Anharmonic zero-point energy of triplet CCS

In dimensionless normal coordinates q ∈ ℝ⁴, without rotational and Coriolis terms, model triplet CCS by H = Σωᵢ(pᵢ² + qᵢ²)/2 + V₃ + V₄ + 1.5Σqᵢ⁶, with pᵢ = −i∂ᵢ. In cm⁻¹, ω₁ = 1727 (C–C stretch), ω₂ = 868 (C–S stretch), ω₃ = 288 (bend) and ω₄ = 288 (bend), and

V₃ = −65q₁³ − 145q₁²q₂ + 27q₁q₂² + 121(q₁q₃² + q₁q₄²) − 28q₂³ + 93(q₂q₃² + q₂q₄²),
V₄ = 6.6q₁⁴ + 10(q₁²q₂² + q₃⁴ + q₄⁴) − 40(q₁²q₃² + q₁²q₄²) − 15(q₁q₂q₃² + q₁q₂q₄²) + 1.1q₂⁴ − 10(q₂²q₃² + q₂²q₄²) + 20q₃²q₄².

These are the leading terms, rounded, of a fit to B3LYP/def2-TZVPP gradients, and the sextic wall is added by hand. Bound the lowest eigenvalue E. All claims are about this model, not about experiment.

Bounds, including any figure marked "at least", are rounded outwards (lower ones down, upper ones up), and the threshold for t is rounded up. Widths and percentages come from the printed numbers.

The wall is needed. Without it, the potential along q = t(−1, 0, 1, 0) is 1007.5t² − 56t³ − 23.4t⁴, negative beyond t = 5.48, so a wave packet moved out there has arbitrarily low energy.

The harmonic ground state has energy 1585.5, plus ¾(6.6 + 1.1 + 20) + ¼(10 − 80 − 20 + 20) = 3.275 from V₄ and 11.25 from the wall. So E ≤ 1600.025. At second order, V₃'s mean slopes lower this by 37²/3454 + 21.5²/1736 = 0.66, and its three-quantum states by 8.28 (1.59 from q₁q₃²). The result, 1591.09, is no bound.

For polynomials Wᵢ(q), ‖(∂ᵢ + Wᵢ)ψ‖² ≥ 0 says that pᵢ² ≥ ∂ᵢWᵢ − Wᵢ². So E ≥ L if the potential plus Σωᵢ(∂ᵢWᵢ − Wᵢ²)/2 − L is a sum of squares. A semidefinite program finds W and Gram matrices of sizes 16, 8, 8 and 3, which are then made exact and checked. The slack is the distance from L to the best upper bound, 1590.02, relative to the 10.0 by which the harmonic state lies above that.

terms in Wᵢ | coefficients | L | slack | time
linear | 8 | 1157.1 | 4330% | 100 ms
linear, and qᵢ², qᵢ³ | 14 | 1332.2 | 2580% | 100 ms
any quadratic (without qᵢ³) | 22 | 1495.2 | 948% | 100 ms
cubic in qᵢ and one other mode | 42 | 1582.3 | 77% | 200 ms
any cubic | 48 | 1585.6 | 44% | 200 ms

Ritz's method gives E ≤ 1597.89 with up to 2 quanta (15 states), 1590.24 with up to 4 quanta (70 states), 1590.06 with up to 6 quanta (210 states) and 1590.02 with up to 14 quanta (3060 states).

The last certificate's largest terms are

W₁ ≈ 0.998q₁ − 0.067q₁q₂ + 0.049q₃² + 0.049q₄² − 0.037q₁²
W₂ ≈ 1.005q₂ + 0.06q₃² + 0.06q₄² − 0.053 − 0.032q₁²
W₃ ≈ 1.003q₃ + 0.136q₂q₃ + 0.126q₁q₃ − 0.037q₁²q₃ + 0.034q₃³
W₄ ≈ 1.003q₄ + 0.136q₂q₄ + 0.126q₁q₄ − 0.037q₁²q₄ + 0.034q₄³

To first order, 121q₁q₃² calls for 2·121/2303 = 0.11 as the coefficient of q₁q₃ in W₃; the optimum has 0.13. The dual program is a relaxation: it minimizes the energy over moments of q that obey just these inequalities. The next table gives the fall in L when one Wᵢ alone is kept linear, and uncertified moments for linear W / cubic W / the best Ritz state.

mode | loss | ⟨q⟩ | ⟨q²⟩ | ⟨q⁴⟩
1 (1727) | 100 | −0.130 / −0.021 / −0.020 | 0.704 / 0.509 / 0.506 | 4.15 / 0.78 / 0.76
2 (868) | 18 | −0.108 / 0.025 / 0.025 | 0.684 / 0.506 / 0.501 | 3.65 / 0.77 / 0.75
3 (288) | 3.3 | 0 | 0.792 / 0.488 / 0.480 | 7.28 / 0.72 / 0.67
4 (288) | 3.3 | 0 | 0.792 / 0.488 / 0.480 | 7.28 / 0.72 / 0.67

Of the first row's slack, the second row (one-mode terms) removes 40%, and the fourth (those and pairs of modes) 98.2%. For this model of triplet CCS, 1585.6 ≤ E ≤ 1590.02, a width of 0.28% of E. The harmonic value 1585.5 is too low by at least 0.10, and the second-order one is too high by at least 1.0. With the wall raised from 1.5, the same methods give [1598, 1609] (width 11) at 4.5 and [1635, 1659] (width 24) at 15.

Gaps and ratios use the printed bounds unless stated. Intermediate decimals and uncertified values are each rounded from full precision, but the second-order result uses the printed terms. The final lower bound is the row 'any cubic', and needs its whole certificate, not just the terms printed.